The saturation field of the extended Hubbard model on a chain with pentagons, hexagons and four sites per cell

Spin-½ electrons move on an infinite one-dimensional lattice with sites A, B, C and D in each cell. Each cell's bonds, with the far end's cell offset in brackets, are of five types:
  α: A–B
  β: B–D, C–B(1)
  γ: C–D
  δ: A–A(1)
  ζ: D–C(1)
Each site has three bonds.

  H = Σ_bonds [−t T_ij + V q_i q_j] + Σ_sites (U/2) q_i²,

with T_ij = Σ_σ (c†_iσ c_jσ + h.c.) and q_i = n_i − 1. Here t = 1, V = 1.5 and U = 2. There is n = 1 electron per site. A field adds −ω times the total Sᶻ. What is the least ω = ω_c at which the state with all spins up is a ground state?

Bounds are rounded outwards (lower ones down, upper ones up), and Lanczos's values of Δ up. Percentages come from the printed bounds.

A lower bound on ω_c. The polarized state cannot hop, and is an eigenstate of H with energy 0 per site. If one flipped spin changes H by Δ, a dilute gas of them wins for ω < −Δ. Apply 3 S⁻_A − 2 S⁻_B − S⁻_C + S⁻_D, summed over the cells R with phase exp(ikR) at k = π. Lanczos's recursion from this state has the diagonal elements 0, 0.5, 4695/2353, ≈1.9918, ≈2.0100 and squared couplings 166/15, 9412/1245, ≈9.9117, ≈6.9267. Numbers marked ≈ are rounded from exact fractions, which the later steps use. Two vectors give Δ = 0.25 − √(0.0625 + 166/15) ≤ −3.0860, and further ones −3.7584, −4.0036 and −4.0763.
A larger basis has every configuration, up to translation, that H reaches in a few steps from a flip within one site. With 150 of them, the lowest Δ is about −3.820 at k = 0, −3.887 at π/6, −3.972 at π/3, −4.003 at π/2, −4.010 at 2π/3, −4.078 at 5π/6 and −4.128 at π. At k = π the proved bounds are:
steps | configurations | ω_c is at least
1 | 16 | 3.0944
2 | 40 | 3.7746
3 | 72 | 4.0723
4 | 98 | 4.1131
6 | 150 | 4.1283
9 | 240 | 4.1300
Going on to 336 configurations adds nothing at this precision.
The flip can also fall apart. A hole at k = π changes H by at most −1.5615, and a distant down electron at k = 0 by at most −2.0000, so ω_c ≥ 3.5615, which is no better.

An upper bound. Spread the terms of one cell of H − ωSᶻ − μ Σ q_i over equivalent places in a cluster operator h, or in several (I, II, …). The whole is then a positive sum of symmetric copies of these, so if all spins up is lowest in each, it is an exact ground state. The table has the least ω for which this was proved, with each type of term's total shared equally and with the shares optimized. In equal sharing, each of several clusters counts once for every symmetric copy that it has per cell. The equivalent sites are C ~ D. Sites are named by position, so B1 is site B of cell 1.
row | sites | bonds | equal weights | optimized | excess over 4.13 | seconds
(a) | B0 C0 D0; A0 B0 A1; C0 D0 C1 | 1β 1γ; 1α 1δ; 1γ 1ζ | 11.758 | 6.212 | 50% | 0.5
(b) | A0 B0 C0 D0; C0 D0 B1 C1; A0 B0 D0 A1 | 1α 1β 1γ; 1β 1γ 1ζ; 1α 1β 1δ | 7.880 | 5.837 | 41% | 0.8
(c) | B0 C0 D0 C1; A0 A1 B1 A2 | 1β 1γ 1ζ; 1α 2δ | 8.241 | 5.675 | 37% | 0.4
(d) | C0 D0 A1 B1 C1; A0 B0 C0 D0 A1 | 1α 1β 1γ 1ζ; 1α 1β 1γ 1δ | 7.739 | 5.653 | 37% | 1
(e) | A0 B0 C0 D0 C1; A0 C0 A1 B1 D1 | 1α 1β 1γ 1ζ; 1α 2β 1δ | 8.306 | 5.492 | 33% | 1
(f) | A0 C0 D0 A1 B1 C1 | 1α 1β 1γ 1δ 1ζ | 6.783 | 5.605 | 36% | 1
(g) | A0 B0 C0 D0 A1 C1 | 1α 1β 1γ 1δ 1ζ | 7.175 | 5.426 | 31% | 1
(h) | A0 B0 C0 D0 A1 B1 C1 | 2α 2β 1γ 1δ 1ζ | 5.868 | 5.316 | 29% | 6
(i) | C0 A1 B1 C1 D1 A2 C2 | 1α 2β 1γ 1δ 1ζ | 6.703 | 5.343 | 29% | 8

Row (h) is best, and equal weights reach only 5.868. Result: 4.13 ≤ ω_c ≤ 5.316. So no larger complex can lie more than 1.186 per flip below the best of the trial states. The upper bound comes from row (h), by a separate certificate that is not shown.